Two qubits with antisymmetric exchange, and two modes with rotating-wave and anisotropic coupling

With Pauli matrices X, Y, Z and untruncated oscillators a and b, in units of a's quantum,
H = −0.5(X₁Z₂ − Z₁X₂) + a†a + 2b†b + [(0.4X₁ − 0.4iY₁ + 0.2X₂ − 0.2iY₂)a† + h.c.] + [(0.4(X₁ + X₂) − 0.2i(Y₁ + Y₂))b† + h.c.].
Bound the ground energy E from below, by sums of squares and by constraints on the ground state's moments.

Bounds are rounded outwards (lower ones down, upper ones up). Gaps and percentages come from the printed numbers, unless stated otherwise.

H is real. A Ritz state with up to 6 quanta gives E ≤ −1.35901333, which is S ≈ 0.359 below the uncoupled level at −1.000. Dropping the squares A†A with A = 0.4X₁ − 0.4iY₁ + 0.2X₂ − 0.2iY₂ + a and 2A†A with A = 0.2(X₁ + X₂) − 0.1i(Y₁ + Y₂) + b leaves −0.6 − 0.4Z₁ − 0.16Z₂ − 0.32X₁X₂ − 0.5(X₁Z₂ − Z₁X₂) − 0.2Y₁Y₂, so E ≥ −1.6626, a gap of 0.85 S.

Any other squares A†A may be dropped too, if what remains acts on the qubits alone. Letting A combine a, a†, b, b† and qubit operators of the same symmetry gives −1.3890, closing 90% of that gap. Further terms in A, the best pair first, with the runners-up in brackets:
Z₁a and Z₁a†: −1.3691, 97% closed (in their place, the pair with X₂a would reach about −1.3793 and that with Z₁X₂a −1.3804).
Z₂b and Z₂b†: −1.3648, 98% closed (in their place, the pair with iY₁X₂a would reach about −1.3667 and that with X₁b −1.3669).
Z₁b and Z₁b†: −1.3614, 99% closed (in their place, the pair with Z₂a would reach about −1.3635 and that with X₂b −1.3639).
Z₂a and Z₂a†: −1.3604, 99.5% closed (in their place, the pair with iY₁a would reach about −1.3607 and that with X₁a −1.3607).

Allowing every A that is linear in the oscillators is the same as minimizing ⟨H⟩ over moments of degree 2 with all ⟨A†A⟩ ≥ 0, and gives −1.359109. An eigenstate also has ⟨[H, O]⟩ = 0, which that optimum violates. Of the most violated cases, these four gain most, with shares from unrounded bounds:
[H, X₂a] = −0.2 − 0.2Z₂ − 0.4X₁X₂ + 0.4iY₁X₂ − X₂a − iX₁Y₂a + 0.4(Z₂a² − Z₂a†a + Z₂ab − Z₂b†a) has the mean 0.0010. Imposed alone, it closes under 1% of what is left.
[H, X₂b] = −0.4 − 0.2Z₂ − 0.4X₁X₂ + 0.2iY₁X₂ − 2X₂b − iX₁Y₂b + 0.4(Z₂ab − Z₂a†b + Z₂b² − Z₂b†b) has the mean 0.0011. Imposed alone, it closes under 1% of what is left.
[H, X₁a] = −0.4 − 0.4Z₁ − 0.2X₁X₂ + 0.2iX₁Y₂ − X₁a + iY₁X₂a + 0.8(Z₁a² − Z₁a†a) + 0.4(Z₁ab − Z₁b†a) has the mean 9.9e-4. Imposed alone, it closes under 1% of what is left.
[H, X₁b] = −0.4 − 0.2Z₁ − 0.4X₁X₂ + 0.2iX₁Y₂ − 2X₁b + iY₁X₂b + 0.8(Z₁ab − Z₁a†b) + 0.4(Z₁b² − Z₁b†b) has the mean 0.0011. Imposed alone, it closes under 1% of what is left.
A ground state has ⟨O†[H, O]⟩ ≥ 0 as well, since O cannot lower its energy. The cases that limit the fourth moments are
O = a²: ⟨0.8X₁a†²a − 0.8iY₁a†²a + 0.4X₂a†²a − 0.4iY₂a†²a + 2a†²a²⟩ ≤ 0.
O = ab: ⟨0.4(X₁a†b†a + X₂a†b†a + X₁a†b†b) − 0.2i(Y₁a†b†a + Y₂a†b†a + Y₂a†b†b) − 0.4iY₁a†b†b + 0.2X₂a†b†b + 3a†b†ab⟩ ≤ 0.
O = b²: ⟨0.8(X₁b†²b + X₂b†²b) − 0.4i(Y₁b†²b + Y₂b†²b) + 4b†²b²⟩ ≤ 0.

In the table O runs over the products whose commutator fits the degree, and ⟨Oᵢ†[H, Oⱼ]⟩ is a positive matrix.
constraints | moments | lower bound | gap/S | time
degree 2: squares | 125 | −1.359109 | 2.7e-4 | 30 ms
and [H, O] | 125 | −1.359087 | 2.1e-4 | 40 ms
and O†[H, O] | 125 | −1.359087 | 2.1e-4 | 90 ms
degree 4: squares alone | 571 | −1.359109 | 2.7e-4 | 1 s
and O†[H, O] for O = a², ab, b² | 571 | −1.3590166 | 9.1e-6 | 0.9 s
and [H, O] | 571 | −1.35901391 | 1.6e-6 | 1 s
and O†[H, O] | 571 | −1.35901335 | 5.6e-8 | 5 s
Squares of degree 4 alone gain nothing, as their quartic terms cannot cancel. The solver's residuals are bounded with the ground state's ‖aᵏψ‖ ≤ 1.2ᵏ and ‖bᵏψ‖ ≤ 0.6ᵏ, which follow from taking those powers for O. Maximizing ⟨H⟩ under the last row's constraints gives E ≤ −1.3590133 with no trial state.

With ⟨H⟩ held below the Ritz bound, the sixth row encloses these moments of the equal mixture of ground states:
moment | first row's optimum (uncertified) | proved
⟨X₁Z₂⟩ | 0.727 | [0.7266, 0.7267]
⟨Z₁X₂⟩ | −0.685 | [−0.6854, −0.6853]
⟨X₁a⟩ | −0.357 | [−0.3568, −0.3567]
⟨iY₁a⟩ | −0.172 | [−0.1720, −0.1719]
⟨X₂a⟩ | −0.275 | [−0.2747, −0.2746]
⟨iY₂a⟩ | −0.091 | [−0.0915, −0.0914]
⟨X₁b⟩ | −0.231 | [−0.2304, −0.2303]
⟨iY₁b⟩ | −0.074 | [−0.0744, −0.0743]
⟨X₂b⟩ | −0.231 | [−0.2308, −0.2307]